The transverse-field Ising model on a triangulated polyhedron with 12 vertices, at Γ = 4

With Pauli matrices on 12 sites, H = C − Γ Σ Xᵢ and C = Σ J ZᵢZⱼ over 30 bonds:
J = 1 on the path 1–2–…–12, 1–4, 1–7, 2–4, 2–5, 2–6, 2–7, 3–5, 4–7, 4–8, 5–8, 5–11, 6–10, 6–11, 6–12, 7–10, 8–10, 8–11, 9–11, 10–12
Bound the lowest energy E₀.

Bounds are rounded outwards (lower ones down, upper ones up), and the values g(b) are rounded down before they are summed. Errors come from the printed bounds.

C is least, −10, in 54 configurations, such as {2,4,10,11} down, which frustrates 1–7, 2–4, 3–5, 5–6, 5–8, 6–7, 6–12, 7–8, 8–9, 10–11. So −10 − 12×4 = −58 ≤ E₀ ≤ −48, the energy with every X = 1. Give each site half of its bonds' energy, of size at most ½Σ|J|. Xᵢ anticommutes with that, so E₀ ≥ −4×√(4² + 1.5²) − 8×√(4² + 3²) ≥ −57.089. That ignores frustration. Sharing out only 0.55C, and bounding the rest by C's minimum, E₀ ≥ −0.45×10 − 4×√(4² + 0.825²) − 8×√(4² + 1.65²) ≥ −55.453.

No off-diagonal element is positive, so E₀ ≥ min Hψ/ψ over configurations, for any ψ > 0 (Barta). Take ψ = r^(C/2) with r = 0.9024. If flipping site i raises C by 2bᵢ, then Hψ/ψ = Σ g(bᵢ) with g(b) = −b/2 − 4×0.9024ᵇ, which is at least −5.161 at b = 6, −4.653 at 4, −4.44 at 3, −4.258 at 2, −4.11 at 1, −4 at 0, −3.933 at −1, −3.913 at −2, −3.944 at −3, −4.033 at −4, −4.408 at −6. The worst configuration at each value of C:
C | configurations | down spins of the worst | Hψ/ψ
−10 | 54 | {2,4,10,11} | 4g(4) + 4g(1) + 4g(0) ≥ −51.052
−8 | 216 | {1,3,6,8,9} | g(6) + g(4) + 2g(3) + g(1) + 6g(0) + g(−1) ≥ −50.737
−6 | 444 | {1,3,6,8} | 2g(6) + 2g(3) + 4g(0) + 2g(−1) + 2g(−2) ≥ −50.894
−4 | 624 | {1,3,5,7,9} | 2g(4) + g(3) + 2g(2) + 2g(1) + g(0) + 3g(−2) + g(−3) ≥ −50.165
−2 | 640 | {2,4,10} | g(6) + 2g(4) + 2g(1) + g(0) + 2g(−1) + 3g(−2) + g(−4) ≥ −50.325
0 | 568 | {1,6,8} | 2g(6) + g(3) + g(0) + 2g(−1) + 5g(−2) + g(−3) ≥ −50.137
2 | 500 | {1,3,4,6} | g(6) + 2g(2) + 2g(1) + 2g(0) + g(−1) + g(−3) + 3g(−4) ≥ −49.873
4 | 384 | {2,4,9} | 2g(4) + g(3) + 2g(1) + 3g(−2) + g(−3) + 3g(−4) ≥ −49.748
6 | 242 | {1,3,6} | g(6) + 2g(3) + g(0) + g(−1) + 3g(−2) + g(−3) + 2g(−4) + g(−6) ≥ −50.131
8 | 144 | {1,2,5} | g(4) + g(2) + 2g(1) + g(0) + 2g(−2) + 2g(−3) + 2g(−4) + g(−6) ≥ −49.319
10 | 116 | {2,4} | 2g(4) + 2g(1) + 2g(−2) + 2g(−3) + 2g(−4) + 2g(−6) ≥ −50.122
12 | 80 | {4,9} | g(6) + g(3) + 2g(−1) + g(−2) + g(−3) + 5g(−4) + g(−6) ≥ −49.897
14 | 22 | {1,2,3} | g(2) + 2g(1) + g(0) + 2g(−2) + 2g(−3) + g(−4) + 3g(−6) ≥ −49.449
16 | 24 | {1,2} | g(4) + g(1) + g(−1) + 2g(−2) + 2g(−3) + 2g(−4) + 3g(−6) ≥ −49.7
18 | 28 | {1,3} | 2g(3) + 2g(−2) + 2g(−3) + 2g(−4) + 4g(−6) ≥ −50.292
24 | 8 | {1} | g(3) + 3g(−3) + 3g(−4) + 5g(−6) ≥ −50.411
30 | 2 | {} | 4g(−3) + 8g(−6) ≥ −51.04
So Barta's bound is E₀ ≥ −51.052.

The eigenvector certifies −49.49642 ≤ E₀ ≤ −49.49641. It has mean X ≈ 0.97, and weight ≈ 0.038 on the 54 minima of C. Optimized Barta and Rayleigh bounds, with sizes counted after symmetry, and errors from that upper end relative to the 1.49641 that it gains below −48:
  log ψ ∝ C (1 parameter): −51.047 (104%) and −49.481 (1.0%)
  a weight per bond (6 parameters): −50.842 (90%) and −49.484 (0.83%)
  + ZᵢZⱼ at distance 2 (13 parameters, 0.1 s): −49.734 (16%) and −49.49609 (0.021%)
  + all ZᵢZⱼ (15 parameters): −49.641 (9.7%) and −49.49628 (<0.01%)
  + any function of each bᵢ (24 parameters, 0.1 s): −49.524 (1.8%) and −49.49640 (<0.01%)
Minimizing ⟨H⟩ subject only to ⟨O†O⟩ ≥ 0 needs no enumeration. It gives −49.528 (2.1%; 48 moments) with O spanned by 1 and single Paulis, −49.528 (2.1%; 135 moments) with bond ZZ too and −49.49688 (0.031%; 1042 moments, 2 s) with all bond strings.

The two simple lower bounds at other fields, each retuned, with wC shared out among the sites and the rest bounded by C's minimum:
Γ | w | anticommutation ≥ | r | Barta ≥ | E₀ ≤
0.25 | 0.05 | −12.88 | 0.614 | −11.76 | −10.92
1 | 0.15 | −21.38 | 0.767 | −18.46 | −16.19
3 | 0.4 | −44.09 | 0.879 | −39.72 | −37.88
10 | 1 | −123.97 | 0.9549 | −121.47 | −120.67